A particle in a polyiamond of 21 triangles

·· ·· ▼A ▲B ▼C ·· ·· ··
▲D ▼E ▲F ▼G ▲H ▼I ·· ··
▼J ▲K ▼L ▲M ▼N ▲O ▼P ▲Q
·· ▼R ·· ▼S ·· ▼T ▲U ··

These equilateral triangles of side 1 are joined along their common edges. Bound the lowest eigenvalue λ₁ of the continuum −∇² with hard walls. Then enclose the next levels.

Bounds are rounded outwards (lower ones down, upper ones up), and the tabulated levels μ are rounded down. Gaps and ratios come from the printed bounds.

The area is 21√3/4, so Faber–Krahn gives λ₁ ≥ 1.998. Along the three lattice directions, chord lengths ℓ are at most (4, 4, 3) in G, L and N; (4, 3, 3) in F, H and M; (4, 4, 2) in B, K and O. Each chord costs at least π²/ℓ², |∇ψ|² is 2/3 of the three squared derivatives' sum, and no triangle, listed or not, has a smaller Σ1/ℓ² than the first, so λ₁ ≥ (2π²/3)(1/16 + 1/16 + 1/9) ≥ 1.553.

Crouzeix–Raviart functions are linear on each triangle and match only at edge midpoints. Their lowest level μ obeys μu = 16u − 4s, where s sums u over the other edges of an edge's two triangles. By Collatz–Wielandt, the largest s/u for any positive u on the 22 inner edges bounds μ from below:

edge | u | s | s/u ≤
AB | 22 | 22 + 52 = 74 | 3.364
BC | 22 | 22 + 52 = 74 | 3.364
BG | 52 | 22 + 22 + 68 + 66 = 178 | 3.424
DE | 17 | 13 + 45 = 58 | 3.412
DJ | 13 | 17 + 27 = 44 | 3.385
EF | 45 | 17 + 68 + 69 = 154 | 3.423
FG | 68 | 52 + 45 + 69 + 66 = 232 | 3.412
FL | 69 | 45 + 68 + 55 + 67 = 235 | 3.406
GH | 66 | 52 + 68 + 39 + 66 = 225 | 3.410
HI | 39 | 66 + 66 = 132 | 3.385
HN | 66 | 66 + 39 + 66 + 54 = 225 | 3.410
JK | 27 | 13 + 55 + 24 = 92 | 3.408
KL | 55 | 69 + 27 + 24 + 67 = 187 | 3.400
KR | 24 | 27 + 55 = 82 | 3.417
LM | 67 | 69 + 55 + 66 + 39 = 229 | 3.418
MN | 66 | 66 + 67 + 39 + 54 = 226 | 3.425
MS | 39 | 67 + 66 = 133 | 3.411
NO | 54 | 66 + 66 + 26 + 26 = 184 | 3.408
OP | 26 | 54 + 26 + 8 = 88 | 3.385
OT | 26 | 54 + 26 + 8 = 88 | 3.385
PQ | 8 | 26 | 3.250
TU | 8 | 26 | 3.250

So μ ≥ 16 − 4×113/33 = 76/33, from MN. Liu's bound 1/λ₁ ≤ 1/μ + (0.1893h)² allows for what such functions miss on triangles of side h. With h = 1 it gives λ₁ ≥ 2.127. From above, take a continuous piecewise linear ψ with these values on the lattice with h = 1/2, where dots lie on the wall:

         ·   ·   ·   ·   ·
           ·   2   2   ·
     ·   ·   ·   7   ·   ·   ·
   ·   7  13  16  13   5   ·
 ·   7  15  20  19  12   ·   ·   ·
   ·   9  14  16  13   6   2   0   ·
     ·   5   ·   6   ·   2   ·   ·   ·
       ·   ·   ·   ·   ·   0   ·
         ·       ·       ·   ·   ·

With Σψ² = 2711 and Σψψ′ = 6256 over neighbouring pairs, λ₁ ≤ 32(8133 − 6256)/(8133 + 6256) ≤ 4.175. On finer meshes, the same two methods give:

h | edges | μ | lower | upper | gap/upper | time
1/2 | 107 | 3.0009 | 2.922 | 4.164 | 30% | 8 ms
1/4 | 466 | 3.278 | 3.254 | 3.727 | 13% | 20 ms
1/8 | 1940 | 3.3955 | 3.389 | 3.579 | 5.3% | 40 ms
1/16 | 7912 | 3.445 | 3.443 | 3.522 | 2.2% | 0.5 s (also bounding λ₂ to λ₉)

The finest mesh also proves λ₂ ≥ ρ = 6.8. For a normalized trial state u of energy Λ < ρ and a field σ with div σ = −Λu, let η² = ∫|σ − ∇u|². Lehmann–Goerisch gives 1/λ₁ ≤ 1/Λ + ρη²/(Λ²(ρ − Λ)).

degree | triangles | η² | lower | upper Λ | gap/upper | time
2 | 84 | 0.15 | 3.29 | 3.59 | 8.4% | 9 ms
4 | 84 | 0.0395 | 3.426 | 3.5066 | 2.3% | 10 ms
2 | 220, graded | 0.021 | 3.458 | 3.501 | 1.2% | 10 ms
4 | 356, graded | 0.000184 | 3.48207 | 3.482451 | 0.011% | 40 ms

With λ₇ ≥ 15.7 and six trial states of degree 4, the matrix form of the same bound gives:

level | Liu, h = 1/16 | lower | upper | upper over λ₁'s
2 | 6.800 | 6.85389 | 6.85477 | 1.97
3 | 8.766 | 8.8919 | 8.8948 | 2.55
4 | 10.92 | 11.0314 | 11.0346 | 3.17
5 | 13.45 | 13.5424 | 13.5469 | 3.89
6 | 13.70 | 13.7933 | 13.7986 | 3.96